# A lower bound from local energies: 6 electrons in 5 orbitals of disulfane with its S2–H4 bond stretched to 2.05 Å

Disulfane (H₂S₂, SMILES SS, with its heavy atoms numbered from the left), with its S2–H4 bond stretched from 1.34 to 2.05 Å. Bond lengths in Å: S1–S2 2.04. We keep 6 electrons in 5 atom-centred combinations of RHF/def2-SVP orbitals, and freeze the other 28. They are 1 = p(S2→H4), 2 = s(H4), 3 = sp(S1→S2), 4 = sp(S2→S1), 5 = p(S2). Only the Coulomb integrals (pp|qq) and the larger exchange integrals (pq|pq) are kept, and the mean field of the others is included in h. Off-diagonal elements of h that are smaller than 20 millihartree are dropped.

H = Σ h_pq E_pq + ½ Σ (pq|rs) (E_pq E_rs − δ_qr E_ps), where E_pq = a†_p↑ a_q↑ + a†_p↓ a_q↓. It is defined by these rounded integrals, in units of 10 millihartree, with h_pq = h_qp and (pq|rs) = (qp|rs) = (rs|pq). Any others are zero.
h11 = −230, h22 = −171, h33 = −196, h44 = −247, h55 = −226, h12 = −12, h13 = −2, h14 = −4, h34 = −27
(11|11) = 50, (11|22) = 30, (11|33) = 28, (11|44) = 45, (11|55) = 43, (22|22) = 66, (22|33) = 19, (22|44) = 24, (22|55) = 24, (33|33) = 57, (33|44) = 36, (33|55) = 28, (44|44) = 57, (44|55) = 45, (55|55) = 47
(14|14) = 4, (15|15) = 3, (45|45) = 4

Proved bounds are rounded outwards, and the gaps between them come from the printed numbers. Means, estimates and other approximate numbers below are rounded one at a time, so a list of them can miss its exact total in the last digit, and one that shows as zero may just be small. The bounds and gains that are used to compare choices come from unrounded coefficients, so a proof with rounded ones can differ from them. Choices that are combined are tuned again together, so their gains do not simply add.

The aim is to bound the lowest energy E with three up and three down electrons from below, using only a guess at the sizes of the ground state's amplitudes.

## A trial state

For an upper bound use a Gutzwiller state ψ. Start from the determinant with these molecular orbitals, given as unnormalized combinations of orbitals 1 to 5:
two electrons in each of (13, 20, 0, 1, 0), (1, −1, 20, 17, 0) and (0, 0, 0, 0, 1)
Expand it in occupations of the original orbitals, and multiply each term by g_p for every doubly occupied p, with g = (1, 0.35, 0.7, 1, 1).
Let z1 be the number of electrons in orbital 1 minus one, m1 its up electrons minus its down electrons, and so on. Summing exactly over the determinants of ψ gives, after rounding,
⟨z⟩ ≈ (0.05, −0.05, −0.01, 0.01, 1.00)
⟨z²⟩ ≈ (0.27, 0.26, 0.41, 0.41, 1.00)
The off-diagonal elements of h contribute −74.61 to its energy and the rest of H −780.10, both rounded up, so E ≤ −854.71.

## One square for each pair of determinants

Choose any positive number u_I for each determinant I. If H connects I and J by the element t, take the vector v = u_J |I⟩ ± u_I |J⟩, with the sign of t. The nonnegative operator |t| v v†/(u_I u_J) has that same element, and has |t| u_J/u_I and |t| u_I/u_J on its diagonal. Subtracting one of these for every such pair leaves a diagonal operator, with the values
e_I = H_II − Σ_J |H_IJ| u_J/u_I, summed over J ≠ I.
So E is at least the lowest of these local energies, which is Barta's inequality. The off-diagonal elements of H are the h_pq, for an electron that moves between p and q, and the exchange integrals (pq|pq), for two opposite spins that change places or a pair that moves. Measure the local energies from −799, the lowest H_II, and write a determinant by what each orbital holds.

Taking every u = 1 gives Gershgorin's bound.

The lowest local energies are those of these determinants, and of any with the same sum:
|↑↓↓↑2⟩: 1 − 2·27 − 2·12 − 2·2 = −81
|↑↓↑↓2⟩: 5 − 2·27 − 2·12 − 3·4 = −85
|2↑↑↓↓⟩: 6 − 2·27 − 12 − 4 − 2 = −66
So E ≥ −799 − 85 = −884. The mean local energy, weighted by u², is about −24.80.
That mean is the energy of u itself when the signs are ignored, so no choice of u can give a bound above it.

## Improving the guess

Raising u for a determinant raises its own local energy and lowers its neighbours'. So u should grow where the local energy is lowest. Take u to be a product of factors g^f, like a Jastrow factor, where each f is a simple function of the occupations. These are the families to try:
- each orbital's charge: z1, z2, z3, z4, z5
- Gutzwiller factors: z1², z2², z3², z4², z5²
- spins across the strong hops: m1 m2, m3 m4
- charges across the strong hops: z1 z2, z3 z4
- both ends of a strong hop charged: z1² z2², z3² z4²
- other pairs of charges: z1 z3, z1 z4, z1 z5, z3 z5, z4 z5
- other coupled spins: m1 m3, m1 m4, m1 m5, m4 m5
A family is promising if it accounts for much of the variation in the local energy. So each round shows the share of its variance, weighted by u², that a least-squares fit gains from the family. But the bound depends only on the lowest local energies, so a family helps only if it tells those determinants from their neighbours. The last column is the lowest local energy with that family added, when all the g are tuned to make it highest (computed, not proved). We take the best by that column, for up to four rounds. After each choice we tune the g with a preference for values near 1, round them, and then adjust them in steps of 0.01 to raise the bound. That preference, as well as the rounding, can leave the bound below the value in the table.

## Round 1

| family | share of the variance | lowest local energy |
| --- | --- | --- |
| each orbital's charge | 13% | −85.0 |
| Gutzwiller factors | 39% | −71.3 |
| spins across the strong hops | 31% | −68.9 |
| charges across the strong hops | 24% | −74.3 |
| both ends of a strong hop charged | 11% | −72.7 |
| other pairs of charges | 25% | −81.1 |
| other coupled spins | 9% | −81.4 |

Take spins across the strong hops. Tuning, rounding and adjusting the g gives
u = 0.79^(m1 m2) · 0.88^(m3 m4)

The lowest local energies are those of these determinants, and of any with the same sum, where the ratios are shown rounded:
|↑↓↓↑2⟩: 1 − 54·0.880 − 24·0.790 − 4·0.695 ≈ −68.26
|↑↓↑↓2⟩: 5 − 54·0.880 − 24·0.790 − 8·0.695 − 4·0.483 ≈ −68.97
|20202⟩: 39 − 54·1.1364 − 24·1.2658 − 16·1.0000 ≈ −68.74
So E ≥ −799 − 68.98 = −867.98. The mean local energy, weighted by u², is about −29.03.

## Round 2

| family | share of the variance | lowest local energy |
| --- | --- | --- |
| each orbital's charge | 14% | −65.9 |
| Gutzwiller factors | 21% | −66.3 |
| charges across the strong hops | 38% | −63.6 |
| both ends of a strong hop charged | 4% | −65.8 |
| other pairs of charges | 24% | −61.4 |
| other coupled spins | 2% | −66.9 |

Take other pairs of charges. Tuning, rounding and adjusting the g gives
u = 0.63^(m1 m2) · 0.85^(m3 m4) · 1.49^(z1 z3) · 1.33^(z1 z4) · 1.09^(z1 z5) · 1.27^(z3 z5) · 1.23^(z4 z5)

The lowest local energies are those of these determinants, and of any with the same sum, where the ratios are shown rounded:
|↑↓↓↑2⟩: 1 − 27·0.8776 − 27·0.8232 − 12·0.6867 − 12·0.5780 − 2·0.4187 − 2·0.3085 ≈ −61.55
|2↑02↓⟩: 28 − 54·1.3180 − 12·1.1203 − 2·1.7783 − 2·0.7058 ≈ −61.58
|20202⟩: 39 − 54·1.017 − 24·1.300 − 8·1.007 − 4·0.923 − 4·0.574 ≈ −61.16
So E ≥ −799 − 61.59 = −860.59. The mean local energy, weighted by u², is about −35.30.

## Round 3

| family | share of the variance | lowest local energy |
| --- | --- | --- |
| each orbital's charge | 12% | −59.9 |
| Gutzwiller factors | 30% | −60.1 |
| charges across the strong hops | 35% | −59.9 |
| both ends of a strong hop charged | 2% | −60.2 |
| other coupled spins | 14% | −59.8 |

Take other coupled spins. Tuning, rounding and adjusting the g gives
u = 0.62^(m1 m2) · 0.84^(m3 m4) · 1.54^(z1 z3) · 1.37^(z1 z4) · 1.11^(z1 z5) · 1.29^(z3 z5) · 1.26^(z4 z5) · 1.41^(m1 m3) · 1.43^(m1 m4) · 1.15^(m1 m5) · 1.07^(m4 m5)

The lowest local energies are those of these determinants, and of any with the same sum, where the ratios are shown rounded:
|↑↓022⟩: 23 − 27·1.23611 − 27·1.20177 − 12·0.62787 − 12·0.61223 − 4·0.35467 − 2·0.52594 ≈ −60.17
|2↑02↓⟩: 28 − 27·1.43187 − 27·1.25065 − 12·0.97747 − 2·1.47872 − 2·0.42981 ≈ −59.97
|02022⟩: 45 − 54·1.0843 − 24·1.5927 − 8·0.5480 − 3·0.8295 − 4·0.3272 ≈ −59.96
So E ≥ −799 − 60.18 = −859.18. The mean local energy, weighted by u², is about −37.60.

## Round 4

| family | share of the variance | lowest local energy |
| --- | --- | --- |
| each orbital's charge | 24% | −58.4 |
| Gutzwiller factors | 13% | −59.6 |
| charges across the strong hops | 31% | −58.6 |
| both ends of a strong hop charged | 6% | −59.2 |

Take each orbital's charge. Tuning, rounding and adjusting the g gives
u = 0.61^(m1 m2) · 0.83^(m3 m4) · 1.91^(z1 z3) · 1.71^(z1 z4) · 1.52^(z1 z5) · 1.36^(z3 z5) · 1.22^(z4 z5) · 1.47^(m1 m3) · 1.5^(m1 m4) · 1.09^(m1 m5) · 1.03^(m4 m5) · 0.7^(z1) · 0.97^(z2) · 0.83^(z3) · 0.93^(z4) · 1.93^(z5)

The lowest local energies are those of these determinants, and of any with the same sum, where the ratios are shown rounded:
|↑↓↑↓2⟩: 5 − 27·0.851 − 27·0.843 − 12·0.683 − 12·0.567 − 4·0.322 − 4·0.283 − 4·0.119 ≈ −58.63
|20202⟩: 39 − 54·1.0842 − 24·1.3380 − 8·0.6365 − 4·0.3117 − 4·0.1589 ≈ −58.63
|20022⟩: 57 − 54·1.339 − 24·1.669 − 4·0.806 ≈ −58.59
So E ≥ −799 − 58.64 = −857.64. The mean local energy, weighted by u², is about −48.46.

## Where the slack is

The bound is about 2.93 below the upper bound. In ψ the squares account for 2.26 of that, and local energies above the lowest for 0.66. Rounding accounts for the remaining 0.01. A perfect u would give about −855.59 (computed, not proved), which is the lowest energy if every off-diagonal element of H is made negative. The rest of the way to E is the price of ignoring the signs, which can't all be favourable around every loop of moves.

## Result

So −857.64 ≤ E ≤ −854.71 is proved for this Hamiltonian. The window is 2.93 wide (about 29 millihartree). Diagonalizing in floating point gives E ≈ −854.99, which isn't part of the proof.

# The same method for 6 electrons in 5 orbitals of disulfane with its S2–H4 bond stretched to 2.85 Å

Disulfane (H₂S₂, SMILES SS, with its heavy atoms numbered from the left), with its S2–H4 bond stretched from 1.34 to 2.85 Å. Bond lengths in Å: S1–S2 2.05. We keep 6 electrons in 5 atom-centred combinations of RHF/def2-SVP orbitals, and freeze the other 28. They are 1 = p(S2→H4), 2 = s(H4), 3 = sp(S1→S2), 4 = sp(S2→S1), 5 = p(S2). Only the Coulomb integrals (pp|qq) and the larger exchange integrals (pq|pq) are kept, and the mean field of the others is included in h.

H = Σ h_pq E_pq + ½ Σ (pq|rs) (E_pq E_rs − δ_qr E_ps), where E_pq = a†_p↑ a_q↑ + a†_p↓ a_q↓. It is defined by these rounded integrals, in units of 10 millihartree, with h_pq = h_qp and (pq|rs) = (qp|rs) = (rs|pq). Any others are zero.
h11 = −214, h22 = −140, h33 = −196, h44 = −240, h55 = −219, h12 = −5, h14 = −2, h34 = −27
(11|11) = 45, (11|22) = 21, (11|33) = 28, (11|44) = 43, (11|55) = 41, (22|22) = 58, (22|33) = 16, (22|44) = 18, (22|55) = 18, (33|33) = 57, (33|44) = 36, (33|55) = 28, (44|44) = 57, (44|55) = 45, (55|55) = 48
(14|14) = 3, (15|15) = 3, (45|45) = 4

The aim is to bound the lowest energy E with three up and three down electrons from below, using only a guess at the sizes of the ground state's amplitudes.

## A trial state

For an upper bound use a Gutzwiller state ψ. Start from the determinant with these molecular orbitals, given as unnormalized combinations of orbitals 1 to 5:
two electrons in each of (8, 20, 0, 1, 0), (1, 0, 20, 16, 0) and (0, 0, 0, 0, 1)
Expand it in occupations of the original orbitals, and multiply each term by g_p for every doubly occupied p, with g = (0.8, 0.1, 0.7, 1, 1).
Summing exactly over the determinants of ψ gives, after rounding,
⟨z⟩ ≈ (0.01, −0.02, 0.04, −0.04, 1.00)
⟨z²⟩ ≈ (0.08, 0.08, 0.41, 0.41, 1.00)
The off-diagonal elements of h contribute −58.46 to its energy and the rest of H −751.57, both rounded up, so E ≤ −810.03.

## One square for each pair of determinants

The off-diagonal elements of H are the h_pq, for an electron that moves between p and q, and the exchange integrals (pq|pq), for two opposite spins that change places or a pair that moves. Measure the local energies from −766, the lowest H_II, and write a determinant by what each orbital holds.

Taking every u = 1 gives Gershgorin's bound.

The lowest local energies are those of these determinants, and of any with the same sum:
|↑↓↓↑2⟩: 2 − 2·27 − 2·5 = −62
|↑↓↑↓2⟩: 5 − 2·27 − 2·5 − 2·2 − 3 = −66
|2↑↑↓↓⟩: 5 − 2·27 − 5 − 2 = −56
So E ≥ −766 − 66 = −832. The mean local energy, weighted by u², is about −11.72.

## Improving the guess

Take u to be a product of factors g^f, like a Jastrow factor, where each f is a simple function of the occupations. These are the families to try:
- each orbital's charge: z1, z2, z3, z4, z5
- Gutzwiller factors: z1², z2², z3², z4², z5²
- spins across the strong hops: m3 m4
- charges across the strong hops: z3 z4
- both ends of a strong hop charged: z3² z4²
- other pairs of charges: z1 z3, z1 z4, z1 z5, z3 z5, z4 z5
- other coupled spins: m1 m2, m1 m4, m1 m5, m4 m5
The last column is the lowest local energy with that family added, when all the g are tuned to make it highest (computed, not proved).

## Round 1

| family | share of the variance | lowest local energy |
| --- | --- | --- |
| each orbital's charge | 10% | −66.0 |
| Gutzwiller factors | 45% | −52.6 |
| spins across the strong hops | 24% | −56.5 |
| charges across the strong hops | 15% | −58.1 |
| both ends of a strong hop charged | 4% | −57.5 |
| other pairs of charges | 26% | −63.6 |
| other coupled spins | 18% | −56.1 |

Take Gutzwiller factors. Tuning, rounding and adjusting the g gives
u = 0.63^(z1²) · 0.98^(z2²) · 0.77^(z3²) · 1.1^(z4²)

The lowest local energies are those of these determinants, and of any with the same sum, where the ratios are shown rounded:
|↑↓↑↓2⟩: 5 − 54·0.847 − 10·0.617 − 3·1.000 − 4·0.693 ≈ −52.68
|2↑20↓⟩: 28 − 54·1.1806 − 5·1.5556 − 4·1.4430 − 3·1.0000 ≈ −52.30
|20202⟩: 40 − 54·1.1806 − 10·1.6197 − 7·1.0000 − 4·1.4430 ≈ −52.72
So E ≥ −766 − 52.73 = −818.73. The mean local energy, weighted by u², is about −13.08.

## Round 2

| family | share of the variance | lowest local energy |
| --- | --- | --- |
| each orbital's charge | 5% | −50.2 |
| spins across the strong hops | 20% | −50.0 |
| charges across the strong hops | 24% | −49.1 |
| both ends of a strong hop charged | 2% | −50.0 |
| other pairs of charges | 18% | −48.0 |
| other coupled spins | 13% | −50.1 |

Take other pairs of charges. Tuning, rounding and adjusting the g gives
u = 0.89^(z1²) · 0.46^(z2²) · 0.97^(z3²) · 0.84^(z4²) · 1.81^(z1 z3) · 1.64^(z1 z4) · 1.14^(z1 z5) · 1.42^(z3 z5) · 1.36^(z4 z5)

The lowest local energies are those of these determinants, and of any with the same sum, where the ratios are shown rounded:
|↑↓022⟩: 26 − 54·1.28144 − 5·0.42288 − 5·0.39635 − 2·0.49068 ≈ −48.28
|20202⟩: 40 − 54·1.0650 − 10·1.9414 − 4·1.4459 − 4·1.0264 − 3·0.4344 ≈ −48.12
|02022⟩: 47 − 54·1.1611 − 10·2.5230 − 4·1.0159 − 3·0.8950 − 3·0.2145 ≈ −48.32
So E ≥ −766 − 48.33 = −814.33. The mean local energy, weighted by u², is about −24.20.

## Round 3

| family | share of the variance | lowest local energy |
| --- | --- | --- |
| each orbital's charge | 19% | −46.2 |
| spins across the strong hops | 38% | −46.2 |
| charges across the strong hops | 10% | −47.2 |
| both ends of a strong hop charged | 4% | −46.5 |
| other coupled spins | 20% | −46.2 |

Take spins across the strong hops. Tuning, rounding and adjusting the g gives
u = 1.03^(z1²) · 0.36^(z2²) · 1.07^(z3²) · 1.65^(z4²) · 1.58^(z1 z3) · 1.43^(z1 z4) · 1.11^(z1 z5) · 1.52^(z3 z5) · 1.46^(z4 z5) · 0.47^(m3 m4)

The lowest local energies are those of these determinants, and of any with the same sum, where the ratios are shown rounded:
|↑↓↓↑2⟩: 2 − 27·0.8639 − 27·0.7970 − 5·0.4116 − 5·0.3341 ≈ −46.57
|↑↓↑↓2⟩: 5 − 27·0.8639 − 27·0.7970 − 5·0.4116 − 5·0.3341 − 2·0.7347 − 2·0.4247 − 3·0.2209 ≈ −46.55
|02022⟩: 47 − 54·1.1355 − 10·2.7093 − 3·0.8878 − 4·0.4049 − 3·0.2315 ≈ −46.39
So E ≥ −766 − 46.58 = −812.58. The mean local energy, weighted by u², is about −31.99.

## Round 4

| family | share of the variance | lowest local energy |
| --- | --- | --- |
| each orbital's charge | 27% | −45.2 |
| charges across the strong hops | 14% | −45.7 |
| both ends of a strong hop charged | 1% | −45.9 |
| other coupled spins | 0% | −45.8 |

Take each orbital's charge. Tuning, rounding and adjusting the g gives
u = 0.68^(z1²) · 0.49^(z2²) · 0.94^(z3²) · 1.41^(z4²) · 1.47^(z1 z3) · 1.28^(z1 z4) · 1.13^(z1 z5) · 1.33^(z3 z5) · 1.18^(z4 z5) · 0.62^(m3 m4) · 0.92^(z1) · 0.99^(z2) · 0.74^(z3) · 0.81^(z4) · 1.83^(z5)

The lowest local energies are those of these determinants, and of any with the same sum, where the ratios are shown rounded:
|↑↓↓↑2⟩: 2 − 27·0.8462 − 27·0.7980 − 5·0.3499 − 5·0.3173 ≈ −45.73
|↑↓↑↓2⟩: 5 − 27·0.8462 − 27·0.7980 − 5·0.3499 − 5·0.3173 − 3·0.3844 − 2·0.5051 − 2·0.4270 ≈ −45.75
|↑↓022⟩: 26 − 54·1.2531 − 5·0.3644 − 5·0.3047 − 2·0.3568 ≈ −45.73
So E ≥ −766 − 45.75 = −811.75. The mean local energy, weighted by u², is about −33.05.

## Where the slack is

The bound is about 1.72 below the upper bound. In ψ the squares account for 1.30 of that, and local energies above the lowest for 0.41. Rounding accounts for the remaining 0.01. A perfect u would give about −810.34 (computed, not proved), which is the lowest energy if every off-diagonal element of H is made negative. The rest of the way to E is the price of ignoring the signs, which can't all be favourable around every loop of moves.

## Result

So −811.75 ≤ E ≤ −810.03 is proved for this Hamiltonian. The window is 1.72 wide (about 17 millihartree). Diagonalizing in floating point gives E ≈ −810.31, which isn't part of the proof.